Projector identities for a valence-bond solid on a triangle with a tail

H is a sum over bonds i–j of polynomials in x = Sᵢ·Sⱼ (ħ = 1). Enclose its lowest eigenvalue E₀ for
  (a) spins 1, 1, 2, 1, with x² + 4x on 1–2; x² + 3x on 1–3, 2–3; x on 3–4
  (b) spins 1, 1, 5/2, 3/2, with x² + 5x on 1–2; 2x² + 9x on 1–3, 2–3; 4x on 3–4
  (c) spins 1, 1, 3/2, 1/2, with x² + 4x on 1–2; 2x² + 7x on 1–3, 2–3; 4x on 3–4
  (d) spins 1, 1, 3/2, 1/2, with x² + 5x on 1–2; 2x² + 8x on 1–3, 2–3; 4x on 3–4

(a) On a bond of total spin S, x = [S(S+1) − sᵢ(sᵢ+1) − sⱼ(sⱼ+1)]/2, which gives each term's whole spectrum:
bonds | S | x | term
1–2 | 0, 1, 2 | −2, −1, 1 | −4, −3, 5
1–3, 2–3 | 1, 2, 3 | −3, −1, 2 | 0, −2, 10
3–4 | 1, 2, 3 | −3, −1, 2 | −3, −1, 2
The least values give E₀ ≥ −4 + 2·(−2) − 3 = −11.

Following Affleck, Kennedy, Lieb and Tasaki, split each spin s into 2s spins ½, put m singlets on each bond, and symmetrize each site. A bond then has S ≤ sᵢ + sⱼ − m. Expanding this state in coherent states shows that its ⟨x⟩ is (sᵢ + 1)(sⱼ + 1) times the mean of Ωᵢ·Ωⱼ for unit vectors with the weight Π(1 − Ωᵢ·Ωⱼ)ᵐ. On a bond in no loop, that mean is −m/(m + 2). On a loop of L single bonds it is (u + uᴸ⁻¹)/(1 + 3uᴸ), with u = −1/3. In the valence-bond state,
  1–2: m = 1 and S ≤ 1, so (x + 2)(x + 1) = x² + 3x + 2 vanishes and the term is −2 + x, with ⟨x⟩ = 2·2·(−1/4) = −1
  1–3, 2–3: m = 1 and S ≤ 2, so (x + 3)(x + 1) = x² + 4x + 3 vanishes and the term is −3 − x, with ⟨x⟩ = 2·3·(−1/4) = −3/2
  3–4: m = 2 and S ≤ 1, so x = −3 and the term is −3
This gives ⟨H⟩ = −3 + 2·(−3/2) − 3 = −9.

Hence −11 ≤ E₀ ≤ −9, a gap of 15% of the combined range of the leftover multiples of x (13). Numerically (uncertified) E₀ ≈ −9.0000, so the lower bound has all of the slack.

(b) The spectra are
bonds | S | x | term
1–2 | 0, 1, 2 | −2, −1, 1 | −6, −4, 6
1–3, 2–3 | 3/2, 5/2, 7/2 | −7/2, −1, 5/2 | −7, −7, 35
3–4 | 1, 2, 3, 4 | −21/4, −13/4, −1/4, 15/4 | −21, −13, −1, 15
The least values give E₀ ≥ −6 + 2·(−7) − 21 = −41.

In the valence-bond state,
  1–2: m = 1 and S ≤ 1, so (x + 2)(x + 1) = x² + 3x + 2 vanishes and the term is −2 + 2x, with ⟨x⟩ = 2·2·(−1/4) = −1
  1–3, 2–3: m = 1 and S ≤ 5/2, so (2x + 7)(x + 1) = 2x² + 9x + 7 vanishes and the term is −7
  3–4: m = 3 and S ≤ 1, so x = −21/4 and the term is −21
This gives ⟨H⟩ = −4 + 2·(−7) − 21 = −39.

Hence −41 ≤ E₀ ≤ −39, a gap of 33% of the combined range of the leftover multiples of x (6). Numerically E₀ ≈ −39.0000, so the lower bound has all of the slack.

(c) The spectra are
bonds | S | x | term
1–2 | 0, 1, 2 | −2, −1, 1 | −4, −3, 5
1–3, 2–3 | 1/2, 3/2, 5/2 | −5/2, −1, 3/2 | −5, −5, 15
3–4 | 1, 2 | −5/4, 3/4 | −5, 3
The least values give E₀ ≥ −4 + 2·(−5) − 5 = −19.

In the valence-bond state,
  1–2: m = 1 and S ≤ 1, so (x + 2)(x + 1) = x² + 3x + 2 vanishes and the term is −2 + x, with ⟨x⟩ = 2·2·(−1/4) = −1
  1–3, 2–3: m = 1 and S ≤ 3/2, so (2x + 5)(x + 1) = 2x² + 7x + 5 vanishes and the term is −5
  3–4: m = 1 and S ≤ 1, so x = −5/4 and the term is −5
This gives ⟨H⟩ = −3 + 2·(−5) − 5 = −18.

Hence −19 ≤ E₀ ≤ −18, a gap of 33% of the combined range of the leftover multiples of x (3). Numerically E₀ ≈ −18.0000, so the lower bound has all of the slack.

(d) The spectra are
bonds | S | x | term
1–2 | 0, 1, 2 | −2, −1, 1 | −6, −4, 6
1–3, 2–3 | 1/2, 3/2, 5/2 | −5/2, −1, 3/2 | −15/2, −6, 33/2
3–4 | 1, 2 | −5/4, 3/4 | −5, 3
The least values give E₀ ≥ −6 + 2·(−15/2) − 5 = −26.

In the valence-bond state,
  1–2: m = 1 and S ≤ 1, so (x + 2)(x + 1) = x² + 3x + 2 vanishes and the term is −2 + 2x, with ⟨x⟩ = 2·2·(−1/4) = −1
  1–3, 2–3: m = 1 and S ≤ 3/2, so (2x + 5)(x + 1) = 2x² + 7x + 5 vanishes and the term is −5 + x, with ⟨x⟩ = 2·(5/2)·(−1/4) = −5/4
  3–4: m = 1 and S ≤ 1, so x = −5/4 and the term is −5
This gives ⟨H⟩ = −4 + 2·(−25/4) − 5 = −43/2 = −21.5.

Hence −26 ≤ E₀ ≤ −21.5, a gap of 32% of the combined range of the leftover multiples of x (14). Numerically E₀ ≈ −21.5000, so the lower bound has all of the slack.